Raising a lower bound a few operators at a time: the out-of-plane π and unpaired electrons of the triplet [CH]=N[CH]C with its N–C1–H5 angle at 115°

The triplet C₃H₅N (SMILES [CH]=N[CH]C, with its heavy atoms numbered from the left), with its N–C1–H5 angle set to 115°. Its heavy atoms lie in the xy plane. Bond lengths in Å: C1–N 1.27; N–C3 1.31. We keep 4 electrons in 4 localized ROHF/6-31G orbitals of the triplet, and freeze the other 26. Filled in the mean field: 1 = πz(C1–N–C3). Half filled: 2 = sp(C1) − p(N), 3 = pz(C1) − pz(C3). Empty: 4 = πz*(C1–N–C3).

Let a_p and b_p remove an up and a down electron from orbital p, and E_pq = a_p†a_q + b_p†b_q. Then H = Σ h_pq E_pq + ½ Σ (pq|rs) (E_pq E_rs − δ_qr E_ps) is defined by these rounded integrals, with h_pq = h_qp and (pq|rs) = (qp|rs) = (rs|pq). Any others are set to zero. That can drop small repulsion integrals, apart from their mean field, which we add to h. With that and the rounding, this H is only a model of the active space. Energies are in millihartree.
h11 = −1615, h22 = −1432, h33 = −1291, h44 = −1164, h13 = −107, h14 = 128, h34 = −78
(11|11) = 471, (11|22) = 335, (11|33) = 352, (11|44) = 462, (22|22) = 542, (22|33) = 383, (22|44) = 348, (33|33) = 394, (33|44) = 371, (44|44) = 478
(12|12) = 8, (13|13) = 78, (14|14) = 118, (23|23) = 25, (24|24) = 14, (34|34) = 106
(11|13) = −9, (11|14) = −94, (11|34) = −12, (22|13) = 84, (22|14) = −11, (22|34) = 103, (33|13) = 31, (33|14) = 23, (33|34) = 35, (44|13) = −15, (44|14) = −72, (44|34) = −20
(12|23) = 11, (12|24) = 5, (13|14) = −14, (13|34) = 87, (14|34) = −17, (23|24) = 16

E₀ is the lowest energy of this finite-basis H for N↑ = 3 up and N↓ = 1 down electrons. Write u_p = a_p†a_p and d_p = b_p†b_p for the occupations. ⟨H⟩ is linear in the moments, the expectation values of normal-ordered products, which make up the reduced density matrices (RDMs). As H is real, we can take the state to be real, so that a product and its adjoint have the same moment. Minimizing ⟨H⟩ over all values of the moments that meet a chosen set of necessary conditions is a semidefinite program, and gives a lower bound (the variational 2-RDM method, or bootstrap).

The N-representability conditions that we impose are:
- Sum rules: ⟨(N↑ − 3)X⟩ = ⟨(N↓ − 1)X⟩ = 0, where X is 1, a_p†a_q or b_p†b_q.
- Products of occupations have the moments of some probability distribution over determinants. Any other moment has the box bounds ±0.5.
- The square O†O has ⟨O†O⟩ ≥ 0 for every real combination O of the operators in a chosen basis, so that their moment matrix ⟨A†B⟩ is positive semidefinite. It has a block for each way of changing N↑ and N↓: a†a (with b†b and 1), a†b, b†a, aa, ba, bb, a†a†, a†b†, b†b†, a, b, a† and b†. Complete blocks give the P (pair), Q (hole pair) and G (particle–hole) conditions.

This H is small enough to diagonalize, so we do that first. To make a trial state, we take the main kets of the exact lowest state, and optimize and round their amplitudes. This trial state, which we don't normalize, gives an upper bound. In its kets, pq creates the singlet pair a_p†b_q† + a_q†b_p†, pp creates a_p†b_p†, and a lone p creates a_p†.
ψ = 200|11 2 3⟩ − 35|13 2 4⟩ − 29|44 2 3⟩ − 13|14 2 3⟩ − 8|11 2 4⟩ + 8|33 1 2⟩ + 5|24 1 3⟩ − 4|33 2 4⟩ + 4|44 1 2⟩
Its energy is U ≈ −3878.539, and its correlation energy, counted from its first ket, is 43. The orbitals hold 1.91, 1.00, 1.00 and 0.09 electrons. By the gap we mean U minus the lower bound, and by a gain or loss a rise or fall of the lower bound. We also solve with complete blocks beforehand, and use that bound and E₀ to judge our progress and decide when to stop.

We start with these operators in the basis:
Complete blocks: a†a†, a†b†, b†b†
The bound is then −4164.5.

At each step we look for single operators or small groups that would rule out the current minimizer, and shortlist them, mainly by cheap estimates that use ψ. We try each candidate by solving again, and keep the one that raises the bound most per operator. Those that we show or work through are picked afterwards: the winner, and a sample that favours large gains and violations. Choices are made before rounding, and ties or very near ties are broken arbitrarily. Gains, losses and computed bounds follow from the rounded gaps, so a very small gain or loss shows as zero. Moments, matrix entries, weights and other diagnostics are each rounded from unrounded values, so they can disagree in the last digits, or show as zero when small. Numbers are computed in floating point unless they are called proved. Proved bounds are rounded outwards, and the windows between them come from the printed numbers, as do percentages. By the minimizer we mean the optimal moments, taken near their analytic centre if they aren't unique.

If a square averages to −v at the minimizer, forcing it up to zero should raise the bound by about kv²/2, where k is its stiffness. A new operator often gains more than that, since it allows other squares too. One extra solve gives the stiffness of every square: 1/k = gᵀ(∇²Φ)⁻¹g, where g is the gradient of that average with respect to the independent moments, and Φ = −μ Σ log det is the interior-point solver's barrier, summed over the blocks and scalar inequalities, at the central path's point with μ = gap/200.

Step 1. The gap is 286.0. We try 12 candidates, and show 8.
(a) The minimizer has ⟨d2b3†b4⟩ = −0.45 (0.00 in ψ; coefficient 174 in ⟨H⟩, counting every term with this moment), ⟨d2a3†a4⟩ = −0.46 (0.00 in ψ; coefficient 206 in ⟨H⟩), ⟨a3†b3†b4a4⟩ = −0.46 (0.00 in ψ; coefficient 212 in ⟨H⟩), ⟨u4⟩ = 0.34, ⟨d2⟩ = 0.04, ⟨d3⟩ = 0.05, ⟨u3u4⟩ = 0.02 and ⟨d3d4⟩ = 0. For O = d2 + b4†b3 + 0.8 a3†a4,
⟨O†O⟩ = ⟨d2⟩ + [⟨d3⟩ − ⟨d3d4⟩] + 0.64[⟨u4⟩ − ⟨u3u4⟩] + 2⟨d2b3†b4⟩ + 1.6⟨d2a3†a4⟩ + 1.6⟨a3†b3†b4a4⟩ = 0.04 + 0.05 + 0.20 − 0.90 − 0.74 − 0.74 = −2.09, against 0.05 in ψ.
Adding a3†a4, d2 and b4†b3 would give the enlarged matrix the lowest eigenvalue −0.78, whose eigenvector's square has stiffness 1000, which suggests a gain of 304, except that a gain can't exceed the gap. They gain 130.0.
(b) The minimizer has ⟨b3†b4⟩ = 0.48 (−0.01 in ψ; coefficient −156 in ⟨H⟩), ⟨d4⟩ = 0, ⟨d2d3⟩ = 0 and ⟨d2d4⟩ = 0. For O = b2†b3 − b2†b4,
⟨O†O⟩ = [⟨d3⟩ − ⟨d2d3⟩] + [⟨d4⟩ − ⟨d2d4⟩] − 2[⟨b3†b4⟩ − ⟨d2b3†b4⟩] = 0.05 + 0.00 − 1.86 = −1.81, against 0.08 in ψ.
Adding b2†b3 and b2†b4 would give eigenvalue −0.90 and stiffness 630, so we expect 255. They gain 67.1.
(c) The minimizer has ⟨u3d4⟩ = 0 and ⟨u4d3⟩ = 0.02. For O = a3†b4 − a4†b3,
⟨O†O⟩ = [⟨d4⟩ − ⟨u3d4⟩] + [⟨d3⟩ − ⟨u4d3⟩] + 2⟨a3†b3†b4a4⟩ = 0.00 + 0.03 − 0.92 = −0.89, against 0.003 in ψ.
Adding a3†b4 and a4†b3 would give eigenvalue −0.44 and stiffness 3300, so we expect 319, except that a gain can't exceed the gap. They gain 82.0.
Gains from other candidates: a3†b3, a3†b4 and a4†b4 → 106.0; b3a3 and b4a4 → 81.2; b4a3, b3a4 and b4a4 → 105.5; b3b1, b4b1 and b4b3 → 95.1; b3b2 and b4b2 → 59.2.
We keep a3†a4, d2 and b4†b3.

The dual solution is a certificate: it writes ⟨H⟩ as the bound plus nonnegative terms, such as weighted squares. A term's slack is its value in ψ, so the slacks add up to the gap and show where the bound, or ψ, falls short. In a tight certificate, an operator's square can therefore have a large weight only if the operator nearly annihilates ψ. A certificate's split into squares isn't unique, so squares that we quote in different places can come from different splits.

Step 2. The gap is 156.0. We try 24 candidates, and show 7.
Slack in each block or other part of the certificate, leaving out any that rounds to zero: determinants 8, a†a 6, a†b† 95, b†b† 47.
(a) The minimizer has ⟨a3†b4†b3a4⟩ = −0.31 (0.01 in ψ; coefficient 212 in ⟨H⟩), ⟨d4a3†a4⟩ = 0.24 (0.00 in ψ; coefficient −40 in ⟨H⟩), ⟨d3⟩ = 0.13, ⟨d4⟩ = 0, ⟨u3d3⟩ = 0.02, ⟨u3d4⟩ = 0, ⟨u4d4⟩ = 0, ⟨b3†b4⟩ = 0.03 and ⟨u3b3†b4⟩ = −0.04. For O = a4†b4 − 0.7 a3†b3 + 0.7 a3†b4,
⟨O†O⟩ = [⟨d4⟩ − ⟨u4d4⟩] + 0.49[⟨d3⟩ − ⟨u3d3⟩] + 0.49[⟨d4⟩ − ⟨u3d4⟩] + 1.4⟨a3†b4†b3a4⟩ − 1.4⟨d4a3†a4⟩ − 0.98[⟨b3†b4⟩ − ⟨u3b3†b4⟩] = 0.00 + 0.05 + 0.00 − 0.43 − 0.34 − 0.07 = −0.79, against 0.048 in ψ.
Adding a3†b3, a3†b4 and a4†b4 would give eigenvalue −0.40 and stiffness 860, so we expect 69. They gain 50.7.
(b) The minimizer has ⟨d2b1†b3⟩ = −0.38 (0.00 in ψ; coefficient 146 in ⟨H⟩), ⟨d2⟩ = 0.17 and ⟨d1d3⟩ = 0. For O = b1†b3 + 0.9 d2,
⟨O†O⟩ = [⟨d3⟩ − ⟨d1d3⟩] + 0.81⟨d2⟩ + 1.8⟨d2b1†b3⟩ = 0.13 + 0.14 − 0.68 = −0.41, against 0.031 in ψ.
Adding b1†b3 would give eigenvalue −0.32 and stiffness 750, so we expect 38. It gains 34.9.
Gains from other candidates: b1†b3 and d4 → 43.2; b1†b4 → 12.4; b3†b1 → 24.6; b4a3, b3a4 and b4a4 → 50.4; b2b1 and b3b2 → 10.0.
We keep b1†b3, which moves an electron from pz(C1) − pz(C3) to πz(C1–N–C3).

Step 3. The gap is 121.1. We try 22 candidates, and show 7.
Terms with most slack, taking at most one from each block: the square of a3†b4† + 0.83 a4†b3† + 0.61 a3†b1† − 0.3 a4†b4† + … with weight 119 has 67.
The off-diagonal moments that lower the minimizer's energy most, relative to ψ, are ⟨a3†b4†b3a4⟩ = −0.34 (0.01 in ψ; coefficient 212 in ⟨H⟩), ⟨a1†a4⟩ = −0.04 (0.12 in ψ; coefficient 256 in ⟨H⟩) and ⟨a3†b1†b3a4⟩ = −0.39 (−0.16 in ψ; coefficient 174 in ⟨H⟩).
The minimizer has ⟨a3†b4†b3a4⟩ = −0.34 (0.01 in ψ; coefficient 212 in ⟨H⟩), ⟨a3†b1†b3a4⟩ = −0.39 (−0.16 in ψ; coefficient 174 in ⟨H⟩), ⟨u3⟩ = 0.79, ⟨d3⟩ = 0.13, ⟨u3u4⟩ = 0.06, ⟨d1d3⟩ = 0, ⟨d3d4⟩ = 0 and ⟨d3b1†b4⟩ = 0.01. For O = b1†b3 + 0.9 b4†b3 + 0.8 a4†a3,
⟨O†O⟩ = [⟨d3⟩ − ⟨d1d3⟩] + 0.81[⟨d3⟩ − ⟨d3d4⟩] + 0.64[⟨u3⟩ − ⟨u3u4⟩] − 1.8⟨d3b1†b4⟩ + 1.6⟨a3†b1†b3a4⟩ + 1.44⟨a3†b4†b3a4⟩ = 0.13 + 0.11 + 0.47 − 0.02 − 0.62 − 0.49 = −0.42, against 0.42 in ψ.
Adding a4†a3 would give eigenvalue −0.22 and stiffness 840, so we expect 20. It gains 28.0.
Other candidates:
add | lowest eigenvector of the enlarged matrix | eigenvalue −v | eigenvector's square in ψ | k | kv²/2 | gain
a1†a4 | 0.7 a1†a4 + 0.6 d2 + 0.2 b1†b3 − 0.1 b4†b3 + … | −0.087 | 0.022 | 430 | 1.6 | 1.4
a3†a1 | 0.5 b4†b3 + 0.5 d2 + 0.5 a3†a4 + 0.4 a3†a1 + … | −0.033 | 0.023 | 4800 | 2.6 | 4.9
b3†b4 | 0.8 b3†b4 + 0.6 a3†a4 + 0.2 b4†b3 + 0.09 d2 + … | −0.27 | 0.042 | 1200 | 44 | 21.7
d4 | 0.7 d4 + 0.6 b4†b3 + 0.3 a3†a4 − 0.2 b1†b3 + … | −0.19 | 0.020 | 500 | 9.0 | 8.3
a3†b3, a4†b3, a4†b4 | 0.8 a4†b4 + 0.5 a4†b3 − 0.4 a3†b3 | −0.42 | 0.012 | 890 | 78 | 53.0
b3a3, b4a3, b3a4 | 0.8 b4a3 + 0.5 b3a3 + 0.4 b3a4 | −0.39 | 0.022 | 820 | 62 | 38.3
We keep a4†a3, which moves an electron from pz(C1) − pz(C3) to πz*(C1–N–C3). The new certificate has a4†a3 in the square of b4†b3 + 0.9 b1†b3 + 0.75 d2 + 0.46 a4†a3 + …, with weight 80, and its cross terms with a4†a3 supply 74 of the coefficient 212 of ⟨a3†b4†b3a4⟩ in ⟨H⟩.

Step 4. The gap is 93.1. We try 21 candidates, and show 11.
Slack by part: determinants 9, a†a 14, a†b† 61, b†b† 9.
(a) The minimizer has ⟨b3†b4⟩ = −0.16 (−0.01 in ψ; coefficient −156 in ⟨H⟩), ⟨d1b3†b4⟩ = 0.09 (0.00 in ψ; coefficient 4 in ⟨H⟩), ⟨d3⟩ = 0.14, ⟨d4⟩ = 0, ⟨d1d3⟩ = 0 and ⟨d1d4⟩ = 0. For O = b1†b4 + 0.8 b1†b3,
⟨O†O⟩ = [⟨d4⟩ − ⟨d1d4⟩] + 0.64[⟨d3⟩ − ⟨d1d3⟩] + 1.6[⟨b3†b4⟩ − ⟨d1b3†b4⟩] = 0.00 + 0.09 − 0.40 = −0.31, against 0.032 in ψ.
Adding b1†b4 would give eigenvalue −0.28 and stiffness 240, so we expect 9.4. It gains 13.9.
(b) The minimizer has ⟨u2b3†b4⟩ = −0.33 (−0.01 in ψ; coefficient 206 in ⟨H⟩), ⟨u2⟩ = 0.81 and ⟨d3d4⟩ = 0. For O = b3†b4 + 0.6 b4†b3 + 0.5 u2,
⟨O†O⟩ = [⟨d4⟩ − ⟨d3d4⟩] + 0.36[⟨d3⟩ − ⟨d3d4⟩] + 0.25⟨u2⟩ + 1.6⟨u2b3†b4⟩ = 0.00 + 0.05 + 0.20 − 0.53 = −0.28, against 0.27 in ψ.
Adding u2 and b3†b4 would give eigenvalue −0.29 and stiffness 450, so we expect 19. They gain 28.9, and separately they gain 9.1 and 12.6.
(c) The minimizer has ⟨d4a1†a4⟩ = 0.18 (0.01 in ψ; coefficient −144 in ⟨H⟩), ⟨u4b1†b4⟩ = −0.15 (−0.02 in ψ; coefficient −144 in ⟨H⟩), ⟨u1d4⟩ = 0, ⟨u4d1⟩ = 0.01, ⟨u4d4⟩ = 0 and ⟨a1†b4†b1a4⟩ = −0.01. For O = b4a4 − 0.8 b4a1 + 0.6 b1a4,
⟨O†O⟩ = ⟨u4d4⟩ + 0.64⟨u1d4⟩ + 0.36⟨u4d1⟩ − 1.6⟨d4a1†a4⟩ + 1.2⟨u4b1†b4⟩ − 0.96⟨a1†b4†b1a4⟩ = 0.00 + 0.00 + 0.00 − 0.29 − 0.18 + 0.01 = −0.46, against less than 0.001 in ψ.
Adding b4a1, b1a4 and b4a4 would give eigenvalue −0.23 and stiffness 1000, so we expect 26. They gain 19.1.
Gains from other candidates: the constant → 2.6; u1 → 2.9; u2 → 9.1; a3†a1 → 2.7; b3†b4 → 12.6; d4 → 12.3; a3†b3, a4†b3 and a4†b4 → 34.7; a4†b3 and a4†b4 → 12.1.
We keep u2 and b3†b4.

Step 5. The gap is 64.2. We try 20 candidates, and show 10.
Slack by part: a†a 19, a†b† 45.
(a) The minimizer has ⟨a1†b4†b3a4⟩ = 0.22 (0.00 in ψ; coefficient −34 in ⟨H⟩), ⟨u4⟩ = 0.13, ⟨d4⟩ = 0.01, ⟨u1u4⟩ = 0.07 and ⟨d3d4⟩ = 0. For O = b3†b4 − 0.9 a1†a4,
⟨O†O⟩ = [⟨d4⟩ − ⟨d3d4⟩] + 0.81[⟨u4⟩ − ⟨u1u4⟩] − 1.8⟨a1†b4†b3a4⟩ = 0.01 + 0.05 − 0.40 = −0.34, against 0.056 in ψ.
Adding a1†a4 would give eigenvalue −0.21 and stiffness 600, so we expect 13. It gains 6.8.
(b) The minimizer has ⟨d4a3†a4⟩ = 0.21 (0.00 in ψ; coefficient −40 in ⟨H⟩), ⟨d4a1†a4⟩ = 0.16 (0.01 in ψ; coefficient −144 in ⟨H⟩), ⟨u1d4⟩ = 0.01, ⟨u3d4⟩ = 0.01, ⟨u4d4⟩ = 0.00 and ⟨d4a1†a3⟩ = 0.00. For O = b4a4 − 0.8 b4a3 − 0.6 b4a1,
⟨O†O⟩ = ⟨u4d4⟩ + 0.64⟨u3d4⟩ + 0.36⟨u1d4⟩ − 1.6⟨d4a3†a4⟩ − 1.2⟨d4a1†a4⟩ + 0.96⟨d4a1†a3⟩ = 0.00 + 0.01 + 0.00 − 0.34 − 0.19 + 0.00 = −0.52, against 0.031 in ψ.
Adding b4a1, b4a3 and b4a4 would give eigenvalue −0.26 and stiffness 600, so we expect 20. They gain 16.4.
(c) The minimizer has ⟨u3u4⟩ = 0.08. For O = d4 − 0.9 a3†a4,
⟨O†O⟩ = ⟨d4⟩ + 0.81[⟨u4⟩ − ⟨u3u4⟩] − 1.8⟨d4a3†a4⟩ = 0.01 + 0.04 − 0.38 = −0.33, against 0.055 in ψ.
Adding d4 would give eigenvalue −0.22 and stiffness 420, so we expect 10. It gains 10.4.
Gains from other candidates: a3†a1 → 2.7; u3 → 0.9; u4 → 3.7; b3†b1 → 4.9; d3 → 8.2; a1†b4, a3†b4 and a4†b4 → 18.9; b4a1 and b3a4 → 5.7.
We keep d4, which counts the down electrons in πz*(C1–N–C3). The new certificate has d4 in the square of d4 + 0.53 b3†b4 − 0.37 a3†a4 − 0.29 b1†b3 + …, with weight 94.

Step 6. The gap is 53.8. We try 20 candidates, and show 11.
(a) The minimizer has ⟨u4b3†b4⟩ = 0.16 (−0.01 in ψ; coefficient −40 in ⟨H⟩), ⟨d4a1†a4⟩ = 0.16 (0.01 in ψ; coefficient −144 in ⟨H⟩), ⟨d3⟩ = 0.08, ⟨d4⟩ = 0.01, ⟨u1d4⟩ = 0, ⟨u4d3⟩ = 0.03, ⟨u4d4⟩ = 0.01, ⟨b3†b4⟩ = −0.03 and ⟨a1†b3†b4a4⟩ = −0.01. For O = a4†b4 + 0.7 a4†b3 + 0.6 a1†b4,
⟨O†O⟩ = [⟨d4⟩ − ⟨u4d4⟩] + 0.49[⟨d3⟩ − ⟨u4d3⟩] + 0.36[⟨d4⟩ − ⟨u1d4⟩] + 1.4[⟨b3†b4⟩ − ⟨u4b3†b4⟩] − 1.2⟨d4a1†a4⟩ − 0.84⟨a1†b3†b4a4⟩ = 0.00 + 0.02 + 0.00 − 0.27 − 0.19 + 0.01 = −0.43, against 0.001 in ψ.
Adding a1†b4, a4†b3 and a4†b4 would give eigenvalue −0.23 and stiffness 730, so we expect 19. They gain 18.2.
(b) The minimizer has ⟨u4⟩ = 0.19 and ⟨u1u4⟩ = 0.13. For O = d4 − 0.9 a1†a4,
⟨O†O⟩ = ⟨d4⟩ + 0.81[⟨u4⟩ − ⟨u1u4⟩] − 1.8⟨d4a1†a4⟩ = 0.01 + 0.05 − 0.29 = −0.23, against 0.031 in ψ.
Adding a1†a4 would give eigenvalue −0.19 and stiffness 390, so we expect 7.0. It gains 8.6.
(c) The minimizer has ⟨d3d4⟩ = 0. For O = b3†b4 − 0.8 u4 + 0.7 b4†b3,
⟨O†O⟩ = [⟨d4⟩ − ⟨d3d4⟩] + 0.64⟨u4⟩ + 0.49[⟨d3⟩ − ⟨d3d4⟩] − 2.72⟨u4b3†b4⟩ = 0.01 + 0.12 + 0.04 − 0.44 = −0.27, against 0.10 in ψ.
Adding u4 would give eigenvalue −0.18 and stiffness 460, so we expect 7.5. It gains 9.0.
Gains from other candidates: u1 → 1.2; a3†a1 → 4.4; b3†b1 → 7.3; d3 → 1.7; a2†b2, a4†b3 and a4†b4 → 14.3; a4†b3 and a4†b4 → 11.5; b4a1 and b4a4 → 7.4; b1a3, b3a4 and b4a4 → 7.3.
We keep u4, which counts the up electrons in πz*(C1–N–C3). The new certificate has u4 in the square of d4 + 0.84 b4†b3 + 0.67 b3†b4 − 0.44 u4 + …, with weight 73.

Step 7. The gap is 44.8. We try 17 candidates, and show 10.
Slack by part: determinants 0.1, a†a 17.1, a†b† 27.6.
Terms with most slack: the square of a1†b1† − 0.63 a1†b4† − 0.56 a4†b1† + 0.4 a4†b4† + … with weight 217 has 15; the square of b3†b4 + 0.93 a3†a4 + 0.84 b1†b3 − 0.65 d4 + … with weight 86 has 13.
Off the diagonal, the energy is lowered most by ⟨b1†b3⟩ = 0.17 (0.05 in ψ; coefficient −214 in ⟨H⟩), ⟨d4a1†a4⟩ = 0.20 (0.01 in ψ; coefficient −144 in ⟨H⟩), ⟨a3†b3†b4a4⟩ = −0.07 (0.00 in ψ; coefficient 212 in ⟨H⟩) and ⟨a1†b1†b4a4⟩ = −0.19 (−0.13 in ψ; coefficient 236 in ⟨H⟩).
add | eigenvector | −v | in ψ | k | kv²/2 | gain
u1 | 0.7 b3†b4 + 0.4 u1 − 0.3 u2 + 0.3 b4†b3 + … | −0.012 | 0.028 | 4200 | 0.3 | 0.8
a1†a3 | 0.6 d4 − 0.6 a1†a3 − 0.5 d2 − 0.2 b3†b4 + … | −0.030 | 0.017 | 2000 | 0.9 | 2.7
a1†a4 | 0.7 a1†a4 − 0.5 d4 − 0.4 b3†b4 + 0.3 d2 + … | −0.25 | 0.013 | 380 | 12 | 10.0
a3†a1 | 0.7 d4 − 0.5 d2 − 0.5 a3†a1 − 0.2 b3†b4 + … | −0.025 | 0.015 | 2600 | 0.8 | 2.2
a4†a1 | 0.8 d4 − 0.4 d2 + 0.3 b4†b3 − 0.3 a4†a1 + … | −0.071 | 0.082 | 1100 | 2.8 | 5.0
b3†b1 | 0.8 a3†a4 + 0.4 b3†b4 + 0.4 b4†b3 + 0.2 b3†b1 + … | −0.044 | 0.015 | 4300 | 4.2 | 8.2
d3 | 0.5 a3†a4 + 0.5 d3 + 0.4 b3†b4 − 0.3 u4 + … | −0.042 | 0.027 | 2600 | 2.3 | 5.4
a1†b3, a1†b4, a4†b4 | 0.7 a4†b4 + 0.6 a1†b4 + 0.3 a1†b3 | −0.22 | <0.001 | 540 | 13 | 10.5
a1†b4, a4†b4 | 0.7 a4†b4 + 0.7 a1†b4 | −0.19 | 0.001 | 470 | 8.5 | 8.9
b4a1, b4a4 | 0.7 b4a1 − 0.7 b4a4 | −0.19 | 0.002 | 470 | 8.5 | 8.9
We keep a1†a4, which moves an electron from πz*(C1–N–C3) to πz(C1–N–C3).

Step 8. The gap is 34.8. We try 16 candidates, and show 8.
(a) The minimizer has ⟨a1†b1†b4a4⟩ = −0.20 (−0.13 in ψ; coefficient 236 in ⟨H⟩), ⟨d4⟩ = 0.010 (0.027 in ψ), ⟨d1⟩ = 0.83, ⟨u1d4⟩ = 0.009 and ⟨u4d1⟩ = 0.01. For O = a1†b4 − 0.2 a4†b1,
⟨O†O⟩ = [⟨d4⟩ − ⟨u1d4⟩] + 0.04[⟨d1⟩ − ⟨u4d1⟩] + 0.4⟨a1†b1†b4a4⟩ = 0.001 + 0.033 − 0.080 = −0.046, against 0.0028 in ψ.
Adding a1†b4 and a4†b1 would give eigenvalue −0.044 and stiffness 5400, so we expect 5.2. They gain 4.5.
(b) The minimizer has ⟨b1†b4⟩ = −0.22 (−0.10 in ψ; coefficient 256 in ⟨H⟩), ⟨d1d3⟩ = 0, ⟨d3d4⟩ = 0 and ⟨d3b1†b4⟩ = 0.02. For O = b3†b4 + 0.3 b3†b1,
⟨O†O⟩ = [⟨d4⟩ − ⟨d3d4⟩] + 0.09[⟨d1⟩ − ⟨d1d3⟩] + 0.6[⟨b1†b4⟩ − ⟨d3b1†b4⟩] = 0.010 + 0.075 − 0.144 = −0.059, against 0.053 in ψ.
Adding b3†b1 would give eigenvalue −0.10 and stiffness 1500, so we expect 7.5. It gains 14.0.
(c) The minimizer has ⟨d1d4⟩ = 0. For O = d4 + 0.3 b4†b1,
⟨O†O⟩ = ⟨d4⟩ + 0.09[⟨d1⟩ − ⟨d1d4⟩] + 0.6⟨b1†b4⟩ = 0.010 + 0.075 − 0.132 = −0.047, against 0.053 in ψ.
Adding b4†b1 would give eigenvalue −0.072 and stiffness 1300, so we expect 3.4. It gains 4.6.
Gains from other candidates: a3†a1 → 1.4; u3 → 0.8; d1 → 1.0; d3 → 3.0; b1a1 and b4a4 → 4.5.
We keep b3†b1, which moves an electron from πz(C1–N–C3) to pz(C1) − pz(C3). To see why a3†a4 and b3†b1 go together, note that a3†a4|13 2 4⟩ = b3†b1|11 2 3⟩. These kets have amplitudes −35 and 200 in ψ, so they cancel in a3†a4 + 0.17 b3†b1. Its square averages to 0.0022 in ψ, against 0.030 for a3†a4 alone. The new certificate has b3†b1 in the square of a3†a4 + 0.71 b3†b4 + 0.49 b4†b3 + 0.28 b3†b1 + …, with weight 123, and its cross terms with b3†b1 supply 48 of the coefficient 256 of ⟨b1†b4⟩ in ⟨H⟩.

Step 9. The gap is 20.78. We try 16 candidates, and show 6.
Slack by part: determinants 0.8, a†a 7.4, a†b† 12.6.
Off the diagonal, the energy is lowered most by ⟨a1†b1†b4a4⟩ = −0.20 (−0.13 in ψ; coefficient 236 in ⟨H⟩), ⟨u1b1†b4⟩ = −0.04 (−0.08 in ψ; coefficient −188 in ⟨H⟩) and ⟨a3†b3†b4a4⟩ = −0.025 (0.001 in ψ; coefficient 212 in ⟨H⟩).
add | eigenvector | −v | in ψ | k | kv²/2 | gain
1 | 0.6 b3†b4 − 0.4 u2 + 0.3 b4†b3 + 0.5 + … | −0.010 | 0.011 | 8300 | 0.42 | 0.64
a1†a3 | 0.6 a1†a3 + 0.5 b3†b4 − 0.5 d4 + 0.3 d2 + … | −0.035 | 0.018 | 3600 | 2.2 | 3.88
a1†b4, a4†b1 | a1†b4 − 0.2 a4†b1 | −0.044 | 0.0053 | 5200 | 5.0 | 4.81
a2†b2, a4†b3 | 0.7 a4†b3 − 0.7 a2†b2 | −0.10 | <0.001 | 470 | 2.4 | 1.33
a2†b2, a4†b3, a4†b4 | 0.7 a2†b2 − 0.5 a4†b3 − 0.5 a4†b4 | −0.17 | 0.002 | 350 | 5.1 | 4.19
b1a1, b4a4 | b4a4 + 0.2 b1a1 | −0.043 | 0.0048 | 5400 | 5.0 | 4.49
We keep a1†a3, which moves an electron from pz(C1) − pz(C3) to πz(C1–N–C3). Note that a1†a3|13 2 4⟩ = a4†a3|11 2 3⟩ and a1†a3|14 2 3⟩ = −a4†a3|11 2 3⟩. In ψ, |13 2 4⟩, |14 2 3⟩ and |11 2 3⟩ have amplitudes −35, −13 and 200, so they cancel in a1†a3 + 0.11 a4†a3. Its square averages to 0.017 in ψ, against 0.031 for a1†a3 alone. The new certificate has a1†a3 in the square of a3†a4 + 0.77 b3†b4 + 0.6 a1†a3 + 0.17 a4†a3 + …, with weight 142, and its cross terms with a1†a3 supply 131 of the coefficient 174 of ⟨a1†b4†b3a3⟩ in ⟨H⟩.

Step 10. The gap is 16.90. We try 15 candidates, and show 9.
Terms with most slack: the square of a1†b1† + 0.5 a2†b2† + 0.26 a4†b4† + 0.18 a3†b3† + … with weight 288 has 4.3; the square of d4 − 0.81 b3†b4 − 0.59 a3†a4 − 0.58 a1†a3 + … with weight 91 has 3.1; 150⟨u2u3u4d1⟩ has 1.7.
add | eigenvector | −v | in ψ | k | kv²/2 | gain
u1 | 0.6 d4 + 0.5 b3†b4 − 0.3 a1†a4 + 0.3 u1 + … | −0.0053 | 0.0082 | 10000 | 0.14 | 0.42
a4†a1, b1†b4 | 0.8 b1†b4 + 0.3 d2 + 0.3 b1†b3 − 0.2 u4 + … | −0.048 | 0.0065 | 2800 | 3.2 | 6.70
d1 | 0.6 b1†b3 + 0.5 b3†b4 − 0.4 d4 − 0.2 d1 + … | −0.0022 | 0.0069 | 14000 | 0.03 | 0.09
b1†b4 | 0.7 b1†b4 + 0.5 b1†b3 + 0.4 d2 + 0.4 b3†b4 + … | −0.017 | 0.010 | 2800 | 0.40 | 0.60
b4†b1 | 0.9 a1†a4 + 0.3 d4 − 0.2 b3†b4 + 0.2 b4†b1 + … | −0.020 | 0.0043 | 10000 | 2.0 | 3.57
a1†b1, a1†b4 | 0.8 a1†b1 + 0.6 a1†b4 | −0.025 | 0.0001 | 12000 | 3.8 | 4.08
a2†b2, a4†b3, a4†b4 | 0.7 a2†b2 − 0.5 a4†b4 − 0.5 a4†b3 | −0.16 | 0.002 | 370 | 4.7 | 3.32
a2†b2, a4†b4 | 0.7 a2†b2 − 0.7 a4†b4 | −0.11 | 0.006 | 450 | 2.7 | 1.11
b1a1, b4a4 | b4a4 + 0.2 b1a1 | −0.031 | 0.0040 | 5500 | 2.6 | 4.94
We keep b4†b1, which moves an electron from πz(C1–N–C3) to πz*(C1–N–C3). Note that a1†a4|44 2 3⟩ = b4†b1|11 2 3⟩. These kets have amplitudes −29 and 200 in ψ, so they cancel in a1†a4 + 0.14 b4†b1. Its square averages to 0.012 in ψ, against 0.031 for a1†a4 alone. The new certificate has b4†b1 in the square of a1†a4 − 0.21 b3†b4 + 0.18 b4†b1 − 0.15 d2 + …, with weight 255, and its cross terms with b4†b1 supply 94 of the coefficient 236 of ⟨a1†b1†b4a4⟩ in ⟨H⟩.

Step 11. The gap is 13.33. We try 13 candidates, and show 8.
Slack by part: a†a 6.1, a†b† 7.2.
Off the diagonal, the energy is lowered most by ⟨a1†b1†b4a4⟩ = −0.18 (−0.13 in ψ; coefficient 236 in ⟨H⟩), ⟨u1b1†b4⟩ = −0.058 (−0.084 in ψ; coefficient −188 in ⟨H⟩), ⟨a1†b4†b1a4⟩ = −0.024 (−0.009 in ψ; coefficient 236 in ⟨H⟩) and ⟨a2†b4†b2a4⟩ = −0.12 (0.00 in ψ; coefficient 28 in ⟨H⟩).
add | eigenvector | −v | in ψ | k | kv²/2 | gain
a3†a1 | 0.7 b3†b4 + 0.5 a3†a1 + 0.3 d2 − 0.3 d4 + … | −0.014 | 0.0037 | 11000 | 1.1 | 1.40
a4†a1, b1†b4 | 0.8 b1†b4 + 0.3 a1†a4 + 0.3 d2 + 0.2 b1†b3 + … | −0.049 | 0.0040 | 2900 | 3.5 | 6.28
b1†b4 | 0.7 b1†b4 + 0.4 a1†a4 + 0.4 b1†b3 + 0.3 d2 + … | −0.024 | 0.012 | 3300 | 1.0 | 1.26
d3 | 0.7 b3†b4 + 0.4 d3 + 0.3 d2 + 0.2 b1†b3 + … | −0.0063 | 0.011 | 17000 | 0.34 | 0.70
a1†b4, a4†b1 | a1†b4 − 0.2 a4†b1 | −0.033 | 0.0021 | 6100 | 3.3 | 3.48
a2†b2, a4†b3, a4†b4 | 0.7 a2†b2 − 0.5 a4†b4 − 0.5 a4†b3 | −0.15 | 0.002 | 380 | 4.3 | 3.32
a2†b2, a4†b4 | 0.7 a2†b2 − 0.7 a4†b4 | −0.11 | 0.006 | 440 | 2.7 | 0.98
b1a1, b4a4 | b4a4 + 0.2 b1a1 | −0.033 | 0.0023 | 6200 | 3.4 | 3.32
We keep a4†a1 and b1†b4. Note that b1†b4|44 2 3⟩ = a4†a1|11 2 3⟩. These kets have amplitudes −29 and 200 in ψ, so they cancel in b1†b4 + 0.14 a4†a1. Its square averages to 0.0081 in ψ, against 0.027 for b1†b4 alone. The new certificate has a4†a1 in the square of b1†b4 + 0.16 a4†a1 − 0.15 d4 + 0.14 b1†b3 + …, with weight 272, and its cross terms with a4†a1 supply 87 of the coefficient 236 of ⟨a1†b1†b4a4⟩ in ⟨H⟩.

Step 12. The gap is 7.05. We try 12 candidates, and show 9.
Terms with most slack: the square of a2†b4† + 0.99 a2†b3† + 0.25 a3†b2† + 0.2 a4†b2† + … with weight 72 has 2.7; the square of a3†a4 + 0.63 a1†a4 + 0.62 a1†a3 − 0.36 d4 + … with weight 173 has 1.0.
Off the diagonal, the energy is lowered most by ⟨b1†b3⟩ = 0.063 (0.046 in ψ; coefficient −214 in ⟨H⟩), ⟨a2†b4†b2a4⟩ = −0.11 (0.00 in ψ; coefficient 28 in ⟨H⟩) and ⟨a2†b2†b3a4⟩ = −0.08 (0.00 in ψ; coefficient 32 in ⟨H⟩).
add | eigenvector | −v | in ψ | k | kv²/2 | gain
1 | 0.6 b1†b3 − 0.3 b1†b4 + 0.3 u2 − 0.4 + … | −0.0038 | 0.0010 | 26000 | 0.19 | 0.42
u1 | 0.6 b1†b3 + 0.4 a1†a4 − 0.4 d4 − 0.3 u1 + … | −0.0044 | 0.00052 | 29000 | 0.28 | 0.62
a2†a4, b2†b3, b2†b4 | 0.7 a2†a4 + 0.6 b2†b4 + 0.4 b2†b3 | −0.12 | 0.012 | 520 | 3.7 | 2.60
d1 | 0.8 b1†b3 + 0.4 a1†a4 + 0.3 a3†a4 − 0.2 d1 + … | −0.0034 | 0.00084 | 38000 | 0.22 | 0.39
d3 | 0.5 d3 + 0.4 b1†b3 + 0.4 a1†a4 + 0.4 b3†b4 + … | −0.0050 | 0.0046 | 19000 | 0.24 | 0.52
a2†b2, a4†b3, a4†b4 | 0.7 a2†b2 − 0.6 a4†b4 − 0.4 a4†b3 | −0.14 | 0.002 | 470 | 4.6 | 3.45
a2†b2, a4†b4 | 0.7 a2†b2 − 0.7 a4†b4 | −0.11 | 0.006 | 370 | 2.2 | 0.81
a2†b3, a2†b4, a4†b2 | 0.7 a4†b2 − 0.5 a2†b3 − 0.5 a2†b4 | −0.12 | 0 | 630 | 4.5 | 2.98
b3a2, b4a2, b2a4 | 0.7 b2a4 + 0.6 b4a2 + 0.4 b3a2 | −0.12 | 0.011 | 530 | 3.8 | 2.73
We keep a2†b2, a4†b3 and a4†b4.

Step 13. The gap is 3.60. We try 18 candidates, and show 9.
Slack by part: determinants 0.01, a†a 1.32, a†b 0.11, a†b† 2.16.
Off the diagonal, the energy is lowered most by ⟨u2b3†b4⟩ = −0.021 (−0.009 in ψ; coefficient 206 in ⟨H⟩), ⟨a2†b2†b3a4⟩ = −0.06 (0.00 in ψ; coefficient 32 in ⟨H⟩) and ⟨a2†b2†b4a4⟩ = −0.06 (0.00 in ψ; coefficient 28 in ⟨H⟩).
add | eigenvector | −v | in ψ | k | kv²/2 | gain
1 | 0.4 u2 − 0.4 b1†b4 + 0.3 b3†b4 − 0.5 + … | −0.0081 | 0.0022 | 12000 | 0.39 | 0.66
u1 | 0.4 u1 − 0.4 u2 − 0.4 b3†b4 − 0.4 a3†a4 + … | −0.011 | 0.0024 | 9100 | 0.55 | 1.13
a2†a4, b3†b2, b4†b2 | 0.7 a2†a4 + 0.5 b3†b2 + 0.5 b4†b2 | −0.078 | 0.0006 | 660 | 2.0 | 1.55
d1 | 0.5 b1†b3 + 0.4 a3†a4 − 0.3 d1 + 0.3 u2 + … | −0.0065 | 0.0020 | 17000 | 0.36 | 0.68
a2†b3, a2†b4, a4†b2 | 0.7 a4†b2 − 0.5 a2†b3 − 0.5 a2†b4 | −0.085 | 0 | 670 | 2.4 | 2.08
a2†b3, a4†b2 | 0.7 a2†b3 − 0.7 a4†b2 | −0.065 | 0 | 490 | 1.0 | 0.93
a2†b4, a4†b2 | 0.7 a2†b4 − 0.7 a4†b2 | −0.063 | 0 | 480 | 1.0 | 0.88
a3†b3 | 0.6 a4†b3 + 0.6 a2†b2 − 0.4 a4†b4 − 0.4 a3†b3 | −0.0059 | 0.00004 | 2800 | 0.05 | 0.12
b2a2, b3a4, b4a4 | 0.7 b2a2 + 0.5 b4a4 + 0.5 b3a4 | −0.078 | 0.0085 | 600 | 1.8 | 1.49
We keep u1, which counts the up electrons in πz(C1–N–C3). Note that u1|11 2 3⟩ = u2|11 2 3⟩. So this ket of ψ is annihilated by u1 − u2. Its square averages to 0.032 in ψ, against 1.0 for u1 alone. The new certificate has u1 in the square of a1†a4 + 0.86 a3†a4 + 0.46 a1†a3 − 0.37 u1 + 0.29 u2 + …, with weight 154, and its cross terms with u1 supply −53 of the coefficient −214 of ⟨a1†a3⟩ in ⟨H⟩.

Step 14. The gap is 2.474. We try 17 candidates, and show 7.
Terms with most slack: the square of a2†b2† + 0.11 a3†b3† + 0.08 a3†b4† + 0.08 a3†b1† + … with weight 235 has 1.5; the square of a3†a4 + 0.71 a1†a3 + 0.52 b3†b4 + 0.51 b4†b3 + … with weight 147 has 0.35.
(a) The minimizer has ⟨a2†b2†b3a4⟩ = −0.055 (0.00 in ψ; coefficient 32 in ⟨H⟩), ⟨a2†b2†b4a4⟩ = −0.053 (0.00 in ψ; coefficient 28 in ⟨H⟩), ⟨u4⟩ = 0.07, ⟨d2⟩ = 0.00, ⟨u2u4⟩ = 0.07, ⟨d2d3⟩ = 0, ⟨d2d4⟩ = 0 and ⟨d2b3†b4⟩ = 0.00. For O = a2†a4 + 0.7 b3†b2 + 0.7 b4†b2,
⟨O†O⟩ = [⟨u4⟩ − ⟨u2u4⟩] + 0.49[⟨d2⟩ − ⟨d2d3⟩] + 0.49[⟨d2⟩ − ⟨d2d4⟩] + 1.4⟨a2†b2†b3a4⟩ + 1.4⟨a2†b2†b4a4⟩ − 0.98⟨d2b3†b4⟩ = 0.000 + 0.000 + 0.000 − 0.077 − 0.074 + 0.000 = −0.151, against 0.001 in ψ.
Adding a2†a4, b3†b2 and b4†b2 would give eigenvalue −0.071 and stiffness 830, so we expect 2.1. They gain 1.581, though none of them helps alone.
(b) The minimizer has ⟨a2†b2†b3a4⟩ = −0.05 (0.00 in ψ; coefficient 32 in ⟨H⟩) and ⟨a2†b2†b4a4⟩ = −0.05 (0.00 in ψ; coefficient 28 in ⟨H⟩). For A = a4†b2, B = a2†b3 and C = a2†b4,
⟨A†A⟩ = ⟨d2⟩ − ⟨u4d2⟩ = 0
⟨A†B⟩ = −⟨a2†b2†b3a4⟩ = 0.05, ⟨B†B⟩ = ⟨d3⟩ − ⟨u2d3⟩ = 0.00
⟨A†C⟩ = −⟨a2†b2†b4a4⟩ = 0.05, ⟨B†C⟩ = ⟨b3†b4⟩ − ⟨u2b3†b4⟩ = 0.00, ⟨C†C⟩ = ⟨d4⟩ − ⟨u2d4⟩ = 0.00
So O = A − 0.7B − 0.7C has ⟨O†O⟩ = −0.14, against 0 in ψ.
Adding a2†b3, a2†b4 and a4†b2 would give eigenvalue −0.075 and stiffness 740, so we expect 2.1. They gain 1.705, though none of them helps alone.
Gains from other candidates: a3†a1 → 0.308; u3 → 0.282; a2†b3 and a4†b2 → 0.803; a2†b4 and a4†b2 → 0.760; a4†b1 → 0.125.
We keep a2†b3, a2†b4 and a4†b2.

With 22 operators added, the bound is −3879.308 and the gap is 0.769. We stop here to keep the program small.

To judge what completing one block would gain, we can add up kv²/2 over the negative eigenvectors that it would have at the last minimizer:
block | lowest eigenvalue | Σ kv²/2 | gain
a†a | −0.0045 | 0.42 | 0.745
a†b | −0.010 | 0.44 | 0.757
b†a | 0.0043 | 0 | 0.000
aa | 0.019 | 0 | 0.000
ba | −0.0067 | 0.42 | 0.741
bb | −0.0013 | 0.10 | 0.077
Completing every block, which gives all of P, Q and G, would leave a gap of 0.012. Adding the T1 and T2 conditions as well, ⟨O†O + OO†⟩ ≥ 0 for every cubic O, would leave 0.012.

To see which of the first 13 choices still matter, we take each out of the final basis in turn:
operators | gain when added | loss if removed now
a3†a4, d2, b4†b3 | 130.0 | 113.3
b1†b3 | 34.9 | 2.67
a4†a3 | 28.0 | 2.173
u2, b3†b4 | 28.9 | 25.55
d4 | 10.4 | 19.80
u4 | 9.0 | 1.044
a1†a4 | 10.0 | 8.42
b3†b1 | 14.0 | 9.99
a1†a3 | 3.88 | 5.02
b4†b1 | 3.57 | 3.43
a4†a1, b1†b4 | 6.28 | 7.31
a2†b2, a4†b3, a4†b4 | 3.45 | 2.30
u1 | 1.13 | 0.751

Call an orbital full if it holds over 1.5 electrons in ψ, empty if under 0.5, and otherwise half-full. This is what the bound loses when a whole class of operators is taken out of the basis, leaving aside the constant and any linear operators:
takes electrons from | puts them into | operators | loss
full | full | 1 | 0.751
half-full | full | 2 | 9.38
empty | full | 2 | 20.79
half-full | half-full | 4 | 30.8
empty | half-full | 3 | 82.5
full | empty | 2 | 8.50
half-full | empty | 4 | 56.1
empty | empty | 3 | 26.86
full | half-full | 1 | 9.99
– | full, half-full | 8 | 141.4
– | empty, full | 4 | 74.6
– | half-full, half-full | 6 | 151.8
– | empty, half-full | 8 | 48.7
– | full, full | 1 | 92.8
– | empty, empty | 1 | 8.59

A cheaper search takes the candidate with the highest score per operator at each step, without trying the others. Let −v be the lowest eigenvalue that the candidate's block would have at the minimizer, and s the average in ψ of that eigenvector's square. From the same start, each score picks up to 13 operators, and stops sooner if it finds no candidate that fits. These are its picks, and the gap after each:
By the violation v: b2†b3 and b2†b4 → 218.9; a3†b4 and a4†b3 → 159.9; a4†b4 → 137.3; a3†b3 → 97.4; a3†b1 → 83.8; a2†a4 → 83.4; a4†b1 → 75.2; a1†b4 → 53.9; b2b1 and b3b2 → 35.3; b4b2 → 5.81.
By the relative violation v/(v + s): a1†b2 and a2†b1 → 286.0; a2†b3 → 286.0; a2†b4 → 286.0; a3†b2 → 282.1; a4†b2 → 234.9; b2b1 and b3b2 → 234.8; b4b2 → 145.4; a4†b3 and a4†b4 → 134.0; a3†b1 → 132.1; a3†b4 → 52.5.
By their product v²/(v + s): b2†b3 and b2†b4 → 218.9; a3†b4 and a4†b3 → 159.9; a4†b4 → 137.3; a3†b3 → 97.4; a3†b1 → 83.8; a2†a4 → 83.4; a1†b3 → 78.2; b2b1 and b3b2 → 65.2; b4b2 → 28.86; a4†b1 → 19.29.
By the estimate kv²/2, capped at gap × v/(v + s): a3†b4 and a4†b3 → 204.0; b3b1 and b4b1 → 160.3; b4b3 → 129.7; a3†a4, d2 and b3†b4 → 88.7; a4†b4 → 49.8; a1†b4 → 40.1; b3†b1 → 24.54; a4†b1 → 19.07; b1†b3 → 13.69.
The search above left 13.33 after 13 operators.

The sum-of-squares certificate for the conditions that we chose, rounded to rational numbers and verified in exact arithmetic, proves E₀ ≥ −3879.309. These are some of its main squares:
weight | operator | slack
288 | b1†b4 + 0.2 a1†a4 + 0.16 u2 + 0.15 a4†a1 + … | 0.07
257 | a1†b1† − 0.42 a4†b1† + 0.19 a3†b3† + 0.17 a4†b4† + … | 0.02
257 | a1†a4 − 0.27 u1 − 0.27 d4 + 0.16 u2 + … | 0.09
214 | a3†a4 + 0.6 a1†a3 + 0.41 b4†b3 + 0.41 b3†b4 + … | 0.26
129 | a3†b1† − 0.45 a4†b1† + 0.4 a1†b3† + 0.31 a3†b4† + … | 0.05
33 | b1†b3 − 0.41 a1†a3 − 0.33 b4†b3 + 0.13 a4†a3 + … | 0.02
Since b1†b4 puts an electron into the nearly full πz(C1–N–C3), it nearly annihilates ψ, and its square averages to only 0.027 there.

With the trial state, we have proved −3879.309 ≤ E₀ ≤ −3878.538, a window of 0.771, or 1.8% of ψ's correlation energy. Our earlier diagonalization gave E₀ ≈ −3878.550, so the lower bound is off by 0.759 and the upper by 0.012.